Sturmian bounds for LiH₁₈²⁰⁺ as a centred octahedron with a larger concentric cuboctahedron

Nucleus 1 (charge 3) is at the origin; nuclei 2–7 (charge 1) are 1.2 from the origin along ±x, ±y and ±z; nuclei 8–19 (charge 1) are 1.8 from the origin along the permutations of (±1,±1,0). They are held fixed. An electron in ℝ³, at distances r₁, …, r₁₉ from them, has H = −½Δ − 3/r₁ − 1/r₂ − … − 1/r₁₉ in atomic units. We enclose its ground energy E.

Bounds are rounded outwards (lower ones down, upper ones up), and the ratios Mv/v up for E's lower bound and down for its upper one. Gaps and percentages of −E come from the printed bounds.

The point group Oh makes the sites within {2–7} and {8–19} equivalent. The table gives the distances Rᵢⱼ, the potential of the other charges Zⱼ, and ⟨H⟩ (rounded up) in each nucleus's own 1s orbital. Distances, overlaps and matrices are shown rounded, but used unrounded.
site | to 1 | to 2–7 | to 8–19 | Σ Zⱼ/Rᵢⱼ | 1s energy
1 | – | 1.2 (×6) | 1.8 (×12) | 11.7 | −16.1
2 | 1.2 | 1.70 (×4), 2.4 | 1.27 (×4), 2.16 (×4), 2.78 (×4) | 11.7 | −10.8
8 | 1.8 | 1.27 (×2), 2.16 (×2), 2.78 (×2) | 1.8 (×4), 2.55 (×2), 3.12 (×4), 3.6 | 9.45 | −9.29
Site 1 gives E ≤ −16.1, and merging all 21 units of charge gives E ≥ −220.5.

In the inner product of −½Δ + k²/2, k/rᵢ = Σₙ Pᵢₙ/n, where Pᵢₙ projects on the n² Sturmians of shell n about site i (hydrogen orbitals, all with exponent k). So H ≥ −k²/2 exactly when K = Σ ZᵢPᵢₙ/n is at most k (Birman–Schwinger). Past shell N, replacing 1/n by 1/(N+1) raises K and gives a lower bound on E, while replacing it by 0 gives an upper bound. As Σₙ Pᵢₙ = 1, either leaves a finite matrix.

For N = 1, K ≤ 10.5 + ½Σ ZᵢPᵢ₁, and that sum's nonzero eigenvalues are those of Mᵢⱼ = S(Rᵢⱼ)Zⱼ, with the overlap S(R) = (1+kR)e^(−kR). For a positive v, the top one lies between the least and greatest (Mv)ᵢ/vᵢ (Collatz–Wielandt). At k = 12.2, S(1.2) = 6.9×10⁻⁶ and the rest are under 0.0005. With v = 1 the greatest ratio is 3.001. So K ≤ 10.5 + 3.001/2 ≤ 12.2, and E ≥ −74.42.
For the upper bound, K ≥ Σ ZᵢPᵢ₁. At k = 3.1, S(1.2) = 0.114, S(1.27) = 0.095, S(1.70) = 0.032, S(1.8) = 0.025, S(2.16) = 0.0094, S(2.4) = 0.0050, S(2.55) = 0.0033, S(2.78) = 0.0017, S(3.12) = 0.00068 and the rest are under 0.0005. Here are M, with its columns summed over equivalent sites, and a v:
M | 1 | 2–7 | 8–19 | v | Mv/v
1 | 3 | 0.686 | 0.298 | 6 | 3.114
2 | 0.343 | 1.135 | 0.425 | 1 | 3.193
8 | 0.074 | 0.213 | 1.109 | 0 | –
So K reaches 3.114 ≥ 3.1, and E ≤ −4.805.

More shells, with k tuned, give these bounds in interval arithmetic. Only functions invariant under Oh are needed, as the ground state is positive.
N | functions | tail 21/(N+1) | lower | upper | gap/(−E) | time
1 | 3 | 21/2 | −72.1 | −4.9 | 417% | 20 ms
2 | 8 | 7 | −40.6 | −6.4 | 212% | 20 ms
3 | 16 | 21/4 | −28.2 | −8.5 | 122% | 20 ms
4 | 27 | 21/5 | −22.0 | −10.6 | 71% | 20 ms
6 | 66 | 3 | −17.4 | −14.1 | 20% | 30 ms
8 | 130 | 7/3 | −16.52 | −15.69 | 5.1% | 40 ms
12 | 359 | 21/13 | −16.25 | −16.02 | 1.4% | 0.2 s
16 | 766 | 21/17 | −16.196 | −16.099 | 0.60% | 0.8 s
20 | 1401 | 1 | −16.178 | −16.126 | 0.32% | 3.0 s
From N = 12 to 20 the gap falls like N^−2.9. The upper bound passes site 1's −16.1 by N = 20. An uncertified Ritz calculation in 579 Gaussians gives −16.157.

A cut only misprices the weight beyond it. Here, uncertified, are the N = 20 trial state's weights ⟨Pᵢₙ⟩ in percent, the Gaussians' ⟨1/rᵢ⟩ = −∂E/∂Zᵢ, and the same derivative of the N = 2 lower bound.
site | n=1 | 2 | 3 | 4 | 5 | 6 | 7 | 8 | n>8 | ⟨1/rᵢ⟩ | at N=2
1 | 66.6 | 27.2 | 5.3 | 0.8 | 0.1 | <0.1 | <0.1 | <0.1 | <0.1 | 3.02 | 9.00
2 | 0.4 | 3.0 | 12.7 | 29.1 | 31.3 | 13.3 | 3.3 | 1.9 | 5.0 | 0.833 | 3.00
8 | <0.1 | 0.1 | 0.9 | 4.6 | 14.4 | 26.3 | 25.7 | 12.5 | 15.5 | 0.555 | 3.00
So ⟨−½Δ⟩ ≈ −16.16 + 3×3.02 + 6×0.833 + 12×0.555 ≈ 4.6. Cutting only some sites from 16 shells to 2 drops the lower bound from −16.20 to −29.90 for {8–19} (85% of −E), −19.74 for {2–7} (22%) and −16.21 for {1} (0.062%).

Taking one nucleus away, with the others fixed, releases its repulsion less the rise in E:
removed | N | new E | repulsion lost | net energy released
1 | 16 | [−10.4728, −10.4698] | 35 | [29.291, 29.347]
2 | 10 | [−15.50, −15.11] | [11.698, 11.699] | [10.63, 11.08]
8 | 8 | [−15.94, −15.17] | [9.447, 9.448] | [8.43, 9.27]
Losing nucleus 1 provably releases most among these.